Which operators carry a lower bound: 7 electrons in 5 orbitals of AsF⁻ at 2.85 Å

AsF⁻, with its nuclei 2.85 Å apart along z. We keep 7 electrons in 5 localized ROHF/def2-TZVP orbitals of the doublet, and freeze the other 36. Filled in the mean field: 1 = s(As), 2 = pz(F), 3 = px(As). Half filled: 4 = py(As). Empty: 5 = pz(As).

Let a_p and b_p remove an up and a down electron from orbital p, and E_pq = a_p†a_q + b_p†b_q. Then H = Σ h_pq E_pq + ½ Σ (pq|rs) (E_pq E_rs − δ_qr E_ps) is defined by these rounded integrals, with h_pq = h_qp and (pq|rs) = (qp|rs) = (rs|pq). Any others are set to zero. That can drop small repulsion integrals, apart from their mean field, which we add to h. With that and the rounding, this H is only a model of the active space. Energies are in millihartree.
h11 = −2400, h22 = −1926, h33 = −1872, h44 = −1889, h55 = −1923, h12 = 30, h15 = −77, h25 = 30
(11|11) = 449, (11|22) = 192, (11|33) = 389, (11|44) = 393, (11|55) = 384, (22|22) = 771, (22|33) = 183, (22|44) = 184, (22|55) = 258, (33|33) = 375, (33|44) = 336, (33|55) = 331, (44|44) = 386, (44|55) = 334, (55|55) = 375
(12|12) = 3, (13|13) = 84, (14|14) = 85, (15|15) = 78, (25|25) = 45, (34|34) = 21, (35|35) = 21, (45|45) = 21
(11|15) = −5, (11|25) = −42, (22|12) = −2, (22|15) = 43, (22|25) = 134, (33|25) = −33, (44|25) = −33, (55|12) = −4, (55|15) = 12, (55|25) = −27
(12|15) = −15, (12|25) = 3, (13|35) = 2, (23|35) = −4, (24|45) = −4

E₀ is the lowest energy of this finite-basis H for 7 electrons with total spin 1/2. ⟨H⟩ is linear in the moments γ_pq = ⟨E_pq⟩ and Γ(pq|rs) = ⟨E_pq E_rs⟩ − δ_qr γ_ps, the spin-free one- and two-electron reduced density matrices (RDMs). As H is real, we can take the state to be real, with γ_pq = γ_qp and Γ(pq|rs) = Γ(rs|pq) = Γ(qp|sr). Minimizing ⟨H⟩ over all values of the moments that meet a chosen set of necessary conditions is a semidefinite program, and gives a lower bound (the variational 2-RDM method, or bootstrap).

Our operators are the excitations E_pq, the triplet excitations M_pq = √6 b_p†a_q, the singlet pairs S_pq = b_q a_p + b_p a_q, the triplet pairs T_pq = √6 a_q a_p, the hole pairs S† and T†, and c_p = √2 a_p and c†. The square roots only clear fractions. Averaging a state over all directions of its spin leaves γ and Γ unchanged, so we always do so, for trial states too. Then γ and Γ determine the averages of our operators' products. Normal ordering gives
⟨M_pq†M_rs⟩ = 3δ_pr γ_qs − Γ(qp|rs) − 2Γ(qs|rp)
⟨S_pq†S_rs⟩ = Γ(pr|qs) + Γ(ps|qr)
⟨T_pq†T_rs⟩ = Γ(pr|qs) − Γ(ps|qr)
For holes, add 2δ_pq w_rs + 2δ_rs w_pq − δ_ps w_rq − δ_rq w_ps to each Γ(pq|rs), where w = δ − γ.

The N-representability conditions that we impose are:
- Sum rules, two for the number of electrons and one for the total spin: R = Σ γ_pp − 7, R_pq = Σ_r Γ(pq|rr) − 6γ_pq and V = Σ Γ(pq|qp) + 12 are zero.
- Box bounds: 0 ≤ γ_pp ≤ 2, 0 ≤ Γ(pp|qq) ≤ 4, and any other γ is within ±1 and Γ within ±2.
- ⟨A†A⟩ ≥ 0 for each single operator A above.
- The square O†O has ⟨O†O⟩ ≥ 0 for every real combination O of the operators in a chosen basis, so that their moment matrix ⟨A†B⟩ is positive semidefinite. It has a block for each type of operator, and the constant 1 counts as type E. Complete blocks give the P (S, T), Q (S†, T†) and G (E, M) conditions.

This H is small enough to diagonalize, so we do that first. To make a trial state, we take the main kets of the exact lowest state, and optimize and round their amplitudes. This trial state, which we don't normalize, gives an upper bound. In its kets, pq creates the singlet pair a_p†b_q† + a_q†b_p†, pp creates a_p†b_p†, and a lone p creates a_p†.
ψ = 200|11 22 33 4⟩ − 27|11 22 55 4⟩ − 14|22 33 55 4⟩ − 10|11 33 55 4⟩ − 9|11 25 33 4⟩ − 5|11 33 45 2⟩
Its energy is U ≈ −8099.091, and its correlation energy, counted from its first ket, is 11.1. The orbitals hold 1.99, 1.99, 1.96, 1.00 and 0.05 electrons, each rounded separately. By the gap we mean U minus the lower bound, and by a gain or loss a rise or fall of the lower bound. We also use E₀ to judge our progress and decide when to stop.

We start with all 111 operators in the basis. The bound is then −8100.049, and the gap is 0.958. Adding the T1 and T2 conditions as well, ⟨O†O + OO†⟩ ≥ 0 for every cubic O, would leave 0.068. The question is which of our operators the bound needs, if we let the gap grow to a limit of about 6.4. Choices are made before rounding, and ties or very near ties are broken arbitrarily. Gains, losses and computed bounds follow from the rounded gaps, so a very small gain or loss shows as zero. Moments, matrix entries, weights and other diagnostics are each rounded from unrounded values, so they can disagree in the last digits, or show as zero when small. Numbers are computed in floating point unless they are called proved. Proved bounds are rounded outwards, and the windows between them come from the printed numbers, as do percentages. By the minimizer we mean the optimal moments, taken near their analytic centre if they aren't unique.

Leaving aside the smallest blocks:
block | operators | gap without it | gap with no other block
E | 26 | 0.961 | 95.5
M | 25 | 1.669 | 291.3
S | 15 | 2.275 | 1239
S† | 15 | 55.2 | 270.7
T | 10 | 0.958 | 2297
T† | 10 | 1.073 | 2096

The dual solution is a certificate: it writes ⟨H⟩ as the bound plus nonnegative terms, such as weighted squares. A term's slack is its value in ψ, so the slacks add up to the gap and show where the bound, or ψ, falls short. In a tight certificate, an operator's square can therefore have a large weight only if the operator nearly annihilates ψ. A certificate's split into squares isn't unique, so squares that we quote in different places can come from different splits.

These are some of the certificate's main squares:
weight | operator | slack
190 | S22† + 0.47 S25† + 0.04 S55† + … | 0.01
134 | S11† + 0.16 S33† + 0.16 S44† + 0.1 S55† + … | 0.03
65 | S25† + 0.29 S12† − 0.04 S55† + … | 0.01
32 | E15 + 0.08 E51 − 0.04 E25 + 0.08 + … | 0.01
30 | M15 − 0.11 M22 − 0.1 M55 − 0.08 M51 + … | 0.02
28 | M25 + 0.19 M22 + 0.12 M55 + 0.07 M44 + … | 0.19
14 | S55 + 0.2 S44 + 0.13 S33 + 0.07 S11 + … | 0.04
4.5 | M35 − 0.14 M53 + 0.13 M23 + 0.08 M32 + … | 0.001
To see why S22† and S55† go together, note that S22†|11 33 55 4⟩ = S55†|11 22 33 4⟩. These kets have amplitudes −10 and 200 in ψ, so they cancel in S22† + 0.05 S55†. Its square averages to 0 in ψ, against 0.010 for S22† alone.
Note that S11†|22 33 55 4⟩ = S55†|11 22 33 4⟩. These kets have amplitudes −14 and 200 in ψ, so they cancel in S11† + 0.07 S55†. Its square averages to 0 in ψ, against 0.019 for S11† alone.
Note that S25†|11 25 33 4⟩ = −S55†|11 22 33 4⟩ and S25†|11 33 45 2⟩ = 0.5 S55†|11 22 33 4⟩. In ψ, |11 25 33 4⟩, |11 33 45 2⟩ and |11 22 33 4⟩ have amplitudes −9, −5 and 200, so they cancel in S25† − 0.033 S55†. Its square averages to 0.000001 in ψ, against 0.0041 for S25† alone.

Losses from leaving out sum rules instead: the R_pp → 0.628; the other R_pq → 0.000; the spin rules → 26.43; all but R → 26.43.

We first remove the whole of blocks E, T, c and c†, which leaves a gap of 0.961. We then try removing each operator in turn, and drop M13, M14, M23, M24, M31, M32, M34, M41, M42, M43, M45, M54, S13, S14, S15, S23, S24, S25, S34, S35, S45, S14†, S23†, S24†, S34†, S45†, T13†, T14†, T23†, T24†, T34†, T35† and T45†, which add little. That leaves a gap of 0.981. From here we remove one operator at a time. Removing an operator is like adding an infinite ε to its diagonal entry in the moment matrix. As ε grows, the bound falls at the rate Z, the operator's diagonal entry in the certificate's Gram matrix. But Z shrinks as other operators take over, at first over the range r = −Z/(dZ/dε). So Zr is a rough guide to the loss. It is usually too low, and far too low if the others can't take over fully. One extra solve gives Z and r for every operator, from the interior-point solver's Hessian on the central path at a barrier weight of gap/200. The first time, we try every removal by solving again. After that we try the four with the least Zr, five at random, and those that lost least when last tried. We take the one that loses least, and the tables show it with a random sample of the others that we tried.

Next we remove S12, which leaves a gap of 0.990.

With 31 operators left, the gap is 0.990. We try 10 removals, and show 8.
operator | Z | r | Zr | loss
M21 | 0.62 | 0.018 | 0.011 | 0.028
M25 | 28 | 0.15 | 4.2 | 15.49
M35 | 1.3 | 0.013 | 0.017 | 0.030
M53 | 0.026 | 0.56 | 0.015 | 0.030
S22 | 0.057 | 2.0 | 0.11 | 0.190
S13† | 36 | 0.00068 | 0.024 | 3.99
S35† | 0.29 | 0.047 | 0.014 | 3.99
T15† | 14 | 0.00069 | 0.010 | 0.021
We remove T15†, which puts a triplet pair into s(As) and pz(As).
The new minimizer has γ55 = 0.057 (0.053 in ψ) and γ12 = −0.0027 (0.0000 in ψ; coefficient 60 in ⟨H⟩, counting every term with this moment). For A = T15† and B = T25†,
⟨A†A⟩ = 6 − 3γ11 − 3γ55 + Γ(11|55) − Γ(15|51) = 0.000
⟨A†B⟩ = −3γ12 + Γ(12|55) − Γ(15|52) = 0.0040, ⟨B†B⟩ = 6 − 3γ22 − 3γ55 + Γ(22|55) − Γ(25|52) = 0
So O = A − B has ⟨O†O⟩ = −0.0080, against 0.0018 in ψ.

With 30 operators left, the gap is 1.011. We try 9 removals, and show 6.
operator | Z | r | Zr | loss
M12 | 1.1 | 0.013 | 0.014 | 0.024
M21 | 1.4 | 0.043 | 0.060 | 0.187
M35 | 1.3 | 0.013 | 0.017 | 0.039
S44 | 0.49 | 1.7 | 0.83 | 2.95
S12† | 13 | 0.0023 | 0.030 | 0.074
S35† | 0.27 | 0.052 | 0.014 | 3.99
We remove M12, which moves an electron from pz(F) to s(As) and flips its spin. That makes M51 matter more: its loss rises from 0.260 to 0.462.
The new minimizer has Γ(13|32) = −0.009 (0.000 in ψ; coefficient 0 in ⟨H⟩) and Γ(12|33) = −0.010 (0.000 in ψ; coefficient 0 in ⟨H⟩). For A = M12, B = M33 and C = M21,
⟨A†A⟩ = 3γ22 − 2Γ(11|22) − Γ(12|21) = 0.035
⟨A†B⟩ = −Γ(12|33) − 2Γ(13|32) = 0.028, ⟨B†B⟩ = 3γ33 − 3Γ(33|33) = 0.032
⟨A†C⟩ = −3Γ(12|12) = −0.027, ⟨B†C⟩ = −Γ(12|33) − 2Γ(13|32) = 0.028, ⟨C†C⟩ = 3γ11 − 2Γ(11|22) − Γ(12|21) = 0.044
So O = A − B + 0.9C has ⟨O†O⟩ = −0.052, against 0.011 in ψ.

With 29 operators left, the gap is 1.035. We try 9 removals, and show 8.
operator | Z | r | Zr | loss
M15 | 47 | 0.0036 | 0.17 | 8.89
M22 | 1.9 | 0.011 | 0.021 | 0.046
M35 | 0.82 | 0.012 | 0.010 | 0.020
S55 | 17 | 0.16 | 2.7 | 2.99
S13† | 39 | 0.00063 | 0.025 | 3.98
S15† | 114 | 0.00025 | 0.029 | 10.13
S35† | 0.28 | 0.047 | 0.013 | 3.98
T12† | 17 | 0.0054 | 0.092 | 1.458
We remove M35, which moves an electron from pz(As) to px(As) and flips its spin.
The new minimizer has Γ(33|55) = 0.048 (0.035 in ψ). For A = M35 and B = M53,
⟨A†A⟩ = 3γ55 − 2Γ(33|55) − Γ(35|53) = 0.099
⟨A†B⟩ = −3Γ(35|35) = 0.792, ⟨B†B⟩ = 3γ33 − 2Γ(33|55) − Γ(35|53) = 5.81
So O = A − 0.14B has ⟨O†O⟩ = −0.0089, against 0.00032 in ψ.

Next we remove M53, which leaves a gap of 1.055.

With 27 operators left, the gap is 1.055. We try 11 removals, and show 8.
operator | Z | r | Zr | loss
M22 | 1.8 | 0.012 | 0.022 | 0.039
M55 | 8.6 | 0.14 | 1.2 | 0.672
S22 | 0.061 | 2.1 | 0.13 | 0.256
S13† | 39 | 0.00060 | 0.023 | 3.99
S15† | 115 | 0.00025 | 0.029 | 10.11
S22† | 190 | 0.78 | 148 | 168.2
S25† | 99 | 0.047 | 4.7 | 170.0
S35† | 0.29 | 0.045 | 0.013 | 3.99
We remove M22, which flips the spin in pz(F).
The new minimizer has Γ(23|32) = −1.942 (−1.957 in ψ; coefficient 0 in ⟨H⟩). For A = M33 and B = M22,
⟨A†A⟩ = 3γ33 − 3Γ(33|33) = 0.000
⟨A†B⟩ = −Γ(22|33) − 2Γ(23|32) = −0.015, ⟨B†B⟩ = 3γ22 − 3Γ(22|22) = 0.028
So O = A + 0.4B has ⟨O†O⟩ = −0.0075, against 0.0014 in ψ.

With 26 operators left, the gap is 1.094. We try 14 removals, and show 6.
operator | Z | r | Zr | loss
M25 | 27 | 0.20 | 5.4 | 16.11
M51 | 0.28 | 0.71 | 0.20 | 0.676
M52 | 0.13 | 4.6 | 0.60 | 1.309
S11 | 0.10 | 2.1 | 0.21 | 0.423
S22 | 0.061 | 2.1 | 0.13 | 0.255
T12† | 19 | 0.0030 | 0.057 | 70.6
We remove S22, which takes a singlet pair from pz(F).
The new minimizer has Γ(25|25) = −0.123 (−0.097 in ψ; coefficient 45 in ⟨H⟩), Γ(35|35) = −0.273 (−0.262 in ψ; coefficient 21 in ⟨H⟩), Γ(15|15) = −0.151 (−0.136 in ψ; coefficient 78 in ⟨H⟩), Γ(11|11) = 1.99, Γ(12|12) = 0.01, Γ(13|13) = 0.02, Γ(22|22) = 1.97, Γ(23|23) = 0.02, Γ(33|33) = 1.96 and Γ(55|55) = 0.0497. For O = S55 + 0.14 S33 + 0.07 S11 + 0.06 S22,
⟨O†O⟩ = 2Γ(55|55) + 0.0392Γ(33|33) + 0.0098Γ(11|11) + 0.0072Γ(22|22) + 0.56Γ(35|35) + 0.28Γ(15|15) + 0.24Γ(25|25) + 0.0392Γ(13|13) + 0.0336Γ(23|23) + 0.0168Γ(12|12) = 0.2099 (diagonal) − 0.2231 (cross terms) = −0.0132, against 0.0033 in ψ.

With 25 operators left, the gap is 1.349. We try 11 removals, and show 8.
operator | Z | r | Zr | loss
M51 | 0.28 | 0.77 | 0.22 | 0.698
M52 | 0.15 | 4.7 | 0.71 | 1.550
S11 | 0.093 | 2.0 | 0.19 | 0.346
S33 | 0.35 | 6.2 | 2.2 | 1.511
S11† | 118 | 0.0058 | 0.68 | 182.2
S13† | 40 | 0.00081 | 0.032 | 3.99
T12† | 19 | 0.0040 | 0.076 | 70.4
T25† | 34 | 0.0022 | 0.075 | 70.4
We remove S11, which takes a singlet pair from s(As).
The new minimizer has Γ(55|55) = 0.043 (0.050 in ψ), Γ(15|15) = −0.160 (−0.136 in ψ; coefficient 78 in ⟨H⟩), Γ(35|35) = −0.277 (−0.262 in ψ; coefficient 21 in ⟨H⟩), Γ(11|11) = 1.99, Γ(13|13) = 0.02 and Γ(33|33) = 1.92. For O = S55 + 0.14 S33 + 0.1 S11,
⟨O†O⟩ = 2Γ(55|55) + 0.0392Γ(33|33) + 0.02Γ(11|11) + 0.56Γ(35|35) + 0.4Γ(15|15) + 0.056Γ(13|13) = 0.0860 + 0.0753 + 0.0398 − 0.1551 − 0.0640 + 0.0011 = −0.0169, against 0.016 in ψ.

With 24 operators left, the gap is 1.695. We try 10 removals, and show 7.
operator | Z | r | Zr | loss
M33 | 0.42 | 0.71 | 0.30 | 31.5
M51 | 0.32 | 0.77 | 0.25 | 0.855
S33 | 0.32 | 4.9 | 1.6 | 1.269
S13† | 43 | 0.0011 | 0.047 | 3.98
S15† | 95 | 0.00038 | 0.036 | 10.48
S55† | 2.2 | 2.0 | 4.4 | 17.53
T12† | 18 | 0.0058 | 0.10 | 70.0
We remove M51, which moves an electron from s(As) to pz(As) and flips its spin. That makes S55† matter more: its loss rises from 17.53 to 161.6.
The new minimizer has Γ(15|25) = −0.11 (0.00 in ψ; coefficient 0 in ⟨H⟩). For A = M15, B = M25, C = M51 and D = M52,
⟨A†A⟩ = 3γ55 − 2Γ(11|55) − Γ(15|51) = 0.048
⟨A†B⟩ = −2Γ(12|55) − Γ(15|52) = 0.016, ⟨B†B⟩ = 3γ55 − 2Γ(22|55) − Γ(25|52) = 0.042
⟨A†C⟩ = −3Γ(15|15) = 0.53, ⟨B†C⟩ = −3Γ(15|25) = 0.32, ⟨C†C⟩ = 3γ11 − 2Γ(11|55) − Γ(15|51) = 5.86
⟨A†D⟩ = −3Γ(15|25) = 0.32, ⟨B†D⟩ = −3Γ(25|25) = 0.37, ⟨C†D⟩ = 3γ12 − 2Γ(12|55) − Γ(15|52) = −0.01, ⟨D†D⟩ = 3γ22 − 2Γ(22|55) − Γ(25|52) = 5.84
So O = A + 0.8B − 0.1C − 0.1D has ⟨O†O⟩ = −0.063, against 0.028 in ψ.

With 23 operators left, the gap is 2.550. We try 13 removals, and show 9.
operator | Z | r | Zr | loss
M11 | 62 | 0.0012 | 0.074 | 15.75
M33 | 0.63 | 1.7 | 1.1 | 31.1
S33 | 0.30 | 4.0 | 1.2 | 1.19
S44 | 0.43 | 3.0 | 1.3 | 2.23
S12† | 15 | 0.043 | 0.65 | 42.8
S13† | 44 | 0.0019 | 0.084 | 3.88
S35† | 0.19 | 0.24 | 0.046 | 3.88
S44† | 6.8 | 0.041 | 0.28 | 205.2
T25† | 31 | 0.0037 | 0.11 | 69.2
We remove S33, which takes a singlet pair from px(As).
The new minimizer has Γ(35|35) = −0.41 (−0.26 in ψ; coefficient 21 in ⟨H⟩), Γ(33|33) = 1.57 (1.96 in ψ) and Γ(55|55) = 0.03. For O = S55 + 0.3 S33,
⟨O†O⟩ = 2Γ(55|55) + 0.18Γ(33|33) + 1.2Γ(35|35) = 0.060 + 0.283 − 0.492 = −0.149, against 0.14 in ψ.

With 22 operators left, the gap is 3.74. We try 11 removals, and show 6.
operator | Z | r | Zr | loss
M44 | 0.19 | 7.2 | 1.4 | 23.18
S44 | 0.39 | 3.3 | 1.3 | 1.21
S55 | 5.7 | 0.18 | 1.0 | 1.21
S13† | 53 | 0.0029 | 0.15 | 3.83
S15† | 50 | 0.0010 | 0.050 | 26.6
S44† | 8.9 | 0.32 | 2.8 | 233.9
We remove S44, which takes a singlet pair from py(As).
The new minimizer has Γ(45|45) = −0.38 (0.00 in ψ; coefficient 21 in ⟨H⟩), Γ(44|44) = 0.17 and Γ(55|55) = 0.05. For O = S55 + 0.8 S44,
⟨O†O⟩ = 2Γ(55|55) + 1.28Γ(44|44) + 3.2Γ(45|45) = 0.10 + 0.22 − 1.22 = −0.90, against 0.10 in ψ.

Next we remove S55, which leaves a gap of 4.95.

Every removal that we try now would take the gap past our limit, so we stop. A check of all the removals shows that the cheapest, of M52, would raise it to 6.56. We end with these 20 operators, for which the bound is −8104.04 and the gap is 4.95:
Block M: M11, M15, M21, M25, M33, M44, M52, M55
Block S†: all but S14†, S23†, S24†, S34† and S45†
Block T†: T12†, T25†

Losses don't add. Two operators that can stand in for each other lose more together than the sum, and two that need each other lose less. We try a random 40 of the 133 pairs that share an orbital or a block. These are the three that lose most relative to the sum, the two that lose least, and three more at random:
A | B | without A | without B | without both
M11 | M15 | 17.01 | 32.0 | 87.8
M15 | M44 | 32.0 | 23.29 | 55.0
M15 | S55† | 32.0 | 235.1 | 292.2
M21 | S12† | 51.1 | 41.0 | 262.9
M52 | S15† | 1.61 | 26.5 | 40.5
S11† | S44† | 501 | 268.1 | 598
S11† | S55† | 501 | 235.1 | 590
S15† | S55† | 26.5 | 235.1 | 262.6

For comparison, a greedy search upwards from an empty basis picks these, with the gap after each: S22† and S25† → 1357; S11†, S33†, S44† and S55† → 543; M11, M21 and M25 → 286.1; S15† → 194.3; S12† → 124.2; E12 and E52 → 72.6; E55 → 53.9; E23 and E53 → 44.7; E13 → 37.1; M51 → 33.3; E42 and E45 → 20.29.

For a proof in whole numbers, we take the conditions that we chose, and leave out operators or split blocks wherever that loses little. We then search for whole numbers near their sum-of-squares certificate for 40⟨H⟩, by lattice reduction and simulated annealing, having found nothing good enough for 4⟨H⟩, 10⟨H⟩ or 20⟨H⟩. Each Gram matrix Z below is given by its lower triangle. It is positive semidefinite, since in Gaussian elimination every pivot is positive, and so Σ Z_AB ⟨A†B⟩ ≥ 0.

M11: 4458
M25: 185 1547
M15: 418 229 640
M21: −496 −220 −314 266
M55: −158 −80 −146 69 92
M33: −39 82 −80 0 −4 42
M52: −25 −94 −38 22 14 −2 7
M44: 0 85 0 0 −6 5 −5 6
Pivots: 4458, 1539, 572, 84, 56, 3.1, 0.03, 0.06

S11†: 7502
S22†: 30 7331
S25†: −771 3300 4273
S15†: 527 93 367 2312
S44†: 850 0 −80 0 568
S33†: 840 0 −80 40 210 532
S12†: −744 −40 590 −280 0 0 247
S55†: 780 309 −19 21 210 210 −57 149
Pivots: 7502, 7331, 2705, 2220, 470, 410, 7.3, 0.10

S13†: 2388
S35†: −80 8
Pivots: 2388, 5.3

T25†: 1735
T12†: −690 677
Pivots: 1735, 403

Single squares, with |O|² = O†O: 573|S34†|² + 2584|S14†|² + 529|T34†|² + 816|T24†|² + 816|T23†|²
Sum rules: −28950 R + 6942 R11 + 350 R22 − 2480 R25 + 6154 R33 + 6194 R44 + 7070 R55 + 408 V
Subtract the averages of all these from 40⟨H⟩. For example, these coefficients of 40⟨H⟩ split as follows:
Γ(11|25): −3360 = −320 (M) − 560 (S†) − 2480 (sum rules)
Γ(12|21): 120 = −266 (M) + 247 (S†) − 677 (T†) + 816 (sum rules)
Γ(13|31): 3360 = 156 (M) + 2388 (S†) + 816 (sum rules)
Γ(14|41): 3400 = 2584 (single squares) + 816 (sum rules)
Γ(15|15): 3120 = 3120 (S†)
Γ(22|25): 10720 = 13200 (S†) − 2480 (sum rules)
Γ(25|33): −2640 = −160 (M) − 2480 (sum rules)
Γ(34|43): 840 = −20 (M) + 44 (single squares) + 816 (sum rules)
Γ(35|35): 840 = 840 (S†)
The remainder is −324082 − 2γ12 + 4γ15 − 35γ22 + 7γ55 − 4Γ(11|22) − 2Γ(11|33) + 84Γ(44|55), which by the box bounds is at least −324182.
So E₀ ≥ −324182/40. The computed bound was −8104.04, so this shorter proof gives up 0.51.

With the trial state, we have proved −8104.55 ≤ E₀ ≤ −8099.09, a window of 5.46, or 49% of ψ's correlation energy. Our earlier diagonalization gave E₀ ≈ −8099.16, so the lower bound is off by 5.39 and the upper by 0.07.